Hydrogen near a hard hyperbolic hollow

Let r₁ and r₂ be the distances from z = −3 and z = 3 on the axis. An electron is kept to r₁ − r₂ > 4.8, with ψ = 0 on the boundary and H = −½∇² − 1/r₂, in atomic units. Enclose E, the lowest level with L_z = 1, in the 3D continuum.

Bounds are rounded outwards (lower ones down, upper ones up), as are the least and greatest ratios before they are added. Gaps come from the printed numbers.

Removing the wall gives E ≥ −1/8.

With ξ, η = (r₁ ± r₂)/6 and ψ = (x + iy) f(ξ)g(η), 2r₁r₂(H − ε)ψ/ψ = α(ξ) + β(η), where
  αf = (1 − ξ²)f″ − 4ξf′ − (18εξ² + 6ξ)f,
  βg = (η² − 1)g″ + 4ηg′ + (18εη² − 6η)g.
For positive f and g that vanish at the wall, min α + min β ≥ 0 proves E ≥ ε, and max α + max β ≤ 0 proves E ≤ ε, since (H − ε)ψ/ψ then has one sign (Barta). Write ε = −p²/18. Put t = (ξ − 1)/(ξ + 1) in f and η = 1 − 0.2t in g, with derivatives in t from now on. The form f = e^(−pξ)(ξ + 1)^σ u(t), with σ = 3/p − 2, keeps α bounded. When a quotient's numerator and denominator are expanded in t^j(1 − t)^(n − j), it is a weighted mean of the ratios of their coefficients.

At p = 0.506:
  64009αu = −(64009t − 128018t² + 64009t³)u″ − (128018 + 245391.784t − 502964t²)u′ − (741075.175676 + 1239518t)u,
  u = 1 + 7t + 11t² + 5t³,
  α = (−1637201.175676 − 12369380.717732t − 19730468.180436t² − 7523400.63838t³ − 573400t⁴)/[64009(1 + 7t + 11t² + 5t³)],
  with ratios −1637201.175676/64009 ≈ −25.578, −18918185.420436/704099 ≈ −26.869, −66661817.387688/2432342 ≈ −27.406, −90641283.855152/3328468 ≈ −27.232, −41833850.712224/1536216 ≈ −27.232.
  βg = −(10t − t²)g″ − (20 − 4t)g′ − (6.256036 − 1.3024144t + 0.01024144t²)g, and a finite β needs g″(1) = −(16/9)g′(1),
  g = (1 − t)(39 − 27t + 7t² − t³) = 39 − 66t + 34t² − 8t³ + t⁴,
  β = (1076.014596 − 764.2928664t + 236.64314304t² − 12.35054432t³ − 1.37410448t⁴ + 0.01024144t⁵)/(39 − 27t + 7t² − t³),
  with ratios 1076.014596/39 ≈ 27.590, 4615.7801136/168 ≈ 27.475, 7939.61763744/289 ≈ 27.473, 6871.9676464/248 ≈ 27.710, 3006.7557504/106 ≈ 28.366, 534.65046528/18 ≈ 29.703.
Since −27.41 + 27.47 > 0, E ≥ −0.014225.

At p = 0.5:
  αu = −(t − 2t² + t³)u″ − (2 + 4t − 8t²)u′ − (11.75 + 20t)u,
  u = 1 + 8t + 13t² + 5t³,
  α = (−27.75 − 224t − 360.75t² − 136.75t³ − 10t⁴)/(1 + 8t + 13t² + 5t³),
  with ratios −27.75/1 ≈ −27.750, −335/12 ≈ −27.917, −1199.25/43 ≈ −27.890, −1641.25/59 ≈ −27.818, −759.25/27 ≈ −28.120.
  βg = −(10t − t²)g″ − (20 − 4t)g′ − (6.25 − 1.3t + 0.01t²)g,
  g = (1 − t)(59 − 41t + 10t² − t³) = 59 − 100t + 51t² − 11t³ + t⁴,
  β = (1631.25 − 1127.05t + 253.61t² − 8.34t³ − 1.4t⁴ + 0.01t⁵)/(59 − 41t + 10t² − t³),
  with ratios 1631.25/59 ≈ 27.648, 7029.2/254 ≈ 27.674, 12057.91/436 ≈ 27.656, 10302.69/373 ≈ 27.621, 4390.8/159 ≈ 27.615, 748.08/27 ≈ 27.707.
Since −27.75 + 27.71 < 0, E ≤ −0.013888.

Polynomials fitted to flatten α and β do better, and are checked exactly. Numerical solutions guide the fits and each ε. The ranges are taken at ε ≈ E, and gaps are relative to the free level's binding 1/8.
degree | range of α | range of β | lower | upper | relative gap | seconds
2 | 0.93 | 19 | −0.0168 | −0.0083 | 0.068 | 0.1
3 | 0.036 | 1.0 | −0.01437 | −0.01388 | 0.0039 | 0.1
4 | 9.9e-6 | 0.031 | −0.014053 | −0.014038 | 1.2e-4 | 0.1
6 | 2.3e-11 | 4.0e-6 | −0.0140450511 | −0.0140450492 | 1.5e-8 | 0.1
α and β approach the separation constants −27.65 and 27.65 (uncertified).

Scaling the wall and both foci together:
nucleus's z | lower | upper
2.1 | −0.01331 | −0.01330
2.7 | −0.01379 | −0.01378
3 | −0.01405 | −0.01404
4.2 | −0.01522 | −0.01521